Cutting a C₁₂H₈ non-Kekulé diradical with two squares and one hexagon into fragments: lower bounds in the Hubbard model

The molecule is C₁₂H₈, with the SMILES [CH2]C1=C2C(=C1)C1=C([CH2])C=CC=C21. Its 12 carbons, numbered in that order, have one π orbital each, and the 14 bonds are 1–2–3–4–5, 6–7–8, 9–10–11–12, 2–5, 3–12, 4–6, 6–12 and 7–9. The Hamiltonian is H = −t Σ hᵢⱼ + U Σ nᵢ↑nᵢ↓, where hᵢⱼ = Σσ (c†ᵢσ cⱼσ + h.c.) hops along a bond. Here t = 1 and U = 2, so energies are in units of t.

We bound E₀, the lowest energy of this finite lattice model with 12 π electrons, using interacting pieces of at most six atoms.

Bounds are rounded outwards (lower ones down, upper ones up, after a tiny safety margin that can shift even round values), unless marked “about”. Gaps and percentages come from the printed numbers.

From above, the best determinant found, with Sᶻ = 1, gives −9.798 and a Lanczos vector of spin 1 over 853,776 determinants gives E₀ ≤ −10.402, with a hopping energy of −14.3. For a lower bound, put xᵢ = nᵢ − 1 and qᵢ = xᵢ²/2. Since Σxᵢ = 0, the on-site terms equal 2Σqᵢ. If H is cut into pieces, E₀ is at least the sum of their lowest eigenvalues, each taken over all electron numbers N and spins S (Anderson's bound).

Start with the stars (an atom and its neighbours). A piece that lies inside a larger one is dropped. Each term is shared equally among those of the 10 pieces that contain it. Like pieces share a row.

piece | how many | N, S | energy ≥
−h₁₂ − (1/2)(h₂₃ + h₂₅) + 2q₁ + (2/3)(q₂ + q₅) + (1/2)q₃ | 2 | 4, 1 | −1.8495
−(1/2)(h₂₃ + h₃₄ + h₃,₁₂) + (2/3)q₂ + (1/2)(q₃ + q₄ + q₁₂) | 4 | 4, 1 | −1.4061
−(1/2)(h₂₅ + h₄₅) + (2/3)(q₂ + q₅) + (1/2)q₄ | 2 | 3, 1/2 | −1.0743
−(1/2)(h₇₉ + h₉,₁₀) + (2/3)(q₇ + q₉ + q₁₀) | 2 | 3, 1/2 | −1.0513

So E₀ ≥ −2×1.8495 − 4×1.4061 − 2×1.0743 − 2×1.0513 = −13.5746. The pieces' ground states disagree: ⟨h₇₉⟩ is 0.81 in {6, 7, 8, 9} but 1.36 in {7, 9, 10} (the trial state has 0.99), and ⟨q₃⟩ is 0.069 in {1, 2, 3, 5} but 0.220 in {2, 3, 4, 12} (the trial state has 0.144). Moving a little of a term to the piece where it contributes the higher energy raises the sum.

The next table tunes the shares, then adds a free-electron piece that spans the whole graph (its minimum is −Σ|one-electron levels|), and then lets overlapping pieces trade terms Sᵢ·Sⱼ, xᵢxⱼ and longer hops that cancel in the sum. A linking piece is a bond that those rings miss, with its neighbours if that makes at most six.

pieces | how many | atoms in each | equal | tuned | free piece | trades | gap/hopping energy | seconds
bonds | 14 | 2 | −22.68 | −22.64 | −13.91 | −13.91 | 25% | 1
stars | 10 | 3–4 | −13.58 | −12.36 | −11.98 | −11.91 | 11% | 1.8
connected triples | 22 | 3 | −15.60 | −14.82 | −12.64 | −12.58 | 15% | 3.2
squares and hexagons with linking pieces | 5 | 4–6 | −13.40 | −12.25 | −11.82 | −11.69 | 9.0% | 3.1
connected sets of four | 34 | 4 | −15.38 | −11.94 | −11.80 | −11.55 | 8.0% | 16
bonds with all their neighbours | 10 | 4–6 | −13.35 | −11.55 | −11.46 | −10.95 | 3.8% | 26

For the bonds with all their neighbours, the three steps remove 61%, 3% and 17% of the equal shares' gap. The connected sets of four end above the squares and hexagons with linking pieces, although the latter have up to six atoms. Without the free piece, the tuned bonds do worse than simply dropping U, which gives about −15.21.

Here is a whole certificate on the bonds with all their neighbours, with the shares from the column “free piece” rounded. One piece is left with no terms. A piece's slack is its mean in the trial state less its bound.

piece | copies | N, S | energy ≥ | slack
−0.91h₁₂ − 0.76h₂₃ − 0.65h₂₅ − 0.18h₃₄ − 0.08h₃,₁₂ − 0.2h₄₅ + 2q₁ + 2.08q₂ + 1.13q₃ − 0.08(q₄ + q₁₂) + 0.79q₅ | 1 | 5, 1/2 or 7, 1/2 | −2.068 | 0.113
−0.1h₂₃ − 0.22h₂₅ − 0.43h₃₄ − 0.07h₃,₁₂ − 0.62h₄₅ − 0.44h₄₆ − 0.13h₆,₁₂ − 0.08q₂ + 0.26q₃ + 1.95q₄ + 1.21q₅ + 0.65q₆ − 0.06q₁₂ | 1 | 6, 0 | −1.384 | 0.178
0.01q₃ + 0.02q₁₂ | 1 | 2, 0 or 2, 1 | −0.001 | 0.006
−0.12h₃₄ − 0.5h₃,₁₂ − 0.21h₄₆ − 0.11h₆₇ − 0.51h₆,₁₂ − 0.47h₁₁,₁₂ + 0.59q₃ + 0.13q₄ + 1.02q₆ − 0.1q₇ + 0.38q₁₁ + 2.26q₁₂ | 1 | 5, 1/2 or 7, 1/2 | −1.301 | 0.251
−0.02h₃,₁₂ − 0.01(h₆,₁₂ + h₁₀,₁₁) − 0.03h₁₁,₁₂ + 0.01q₃ + 0.07q₁₁ + 0.09q₁₂ | 1 | 5, 1/2 | −0.054 | 0.011
−0.01(h₄₆ + h₆,₁₂) − 0.05(h₆₇ + h₇₈) − 0.03h₇₉ + 0.08q₆ + 0.12(q₇ + q₈) | 1 | tie, 5 to 7 electrons | −0.116 | 0.011
−0.57h₆₇ − 0.82h₇₈ − 0.76h₇₉ − 0.16h₉,₁₀ + 0.25q₆ + 1.98q₇ + 1.88q₈ + 1.25q₉ − 0.17q₁₀ | 1 | 5, 1/2 | −1.813 | 0.136
0.01q₁₀ | 1 | 1, 1/2 | −0.001 | 0.003
−0.63h₉,₁₀ − 0.75h₁₀,₁₁ − 0.17h₁₁,₁₂ + 0.75q₉ + 2.16q₁₀ + 1.55q₁₁ − 0.23q₁₂ | 1 | 3, 1/2 or 5, 1/2 | −1.333 | 0.155
−0.09h₁₂ − 0.14h₂₃ − 0.13(h₂₅ + h₇₈) − 0.27(h₃₄ + h₆₇) − 0.33(h₃,₁₂ + h₁₁,₁₂) − 0.18h₄₅ − 0.34(h₄₆ + h₆,₁₂) − 0.21(h₇₉ + h₉,₁₀) − 0.24h₁₀,₁₁ | 1 | free | −3.407 | 0.212

So E₀ ≥ −2.068 − 1.384 − 0.001 − 1.301 − 0.054 − 0.116 − 1.813 − 0.001 − 1.333 − 3.407 = −11.478. The slacks add up to 1.076, which is this certificate's gap, and 23% of that lies in the piece on {3, 4, 6, 7, 11, 12}. The best entry in the table of all the cuts gives −10.95 ≤ E₀ ≤ −10.402.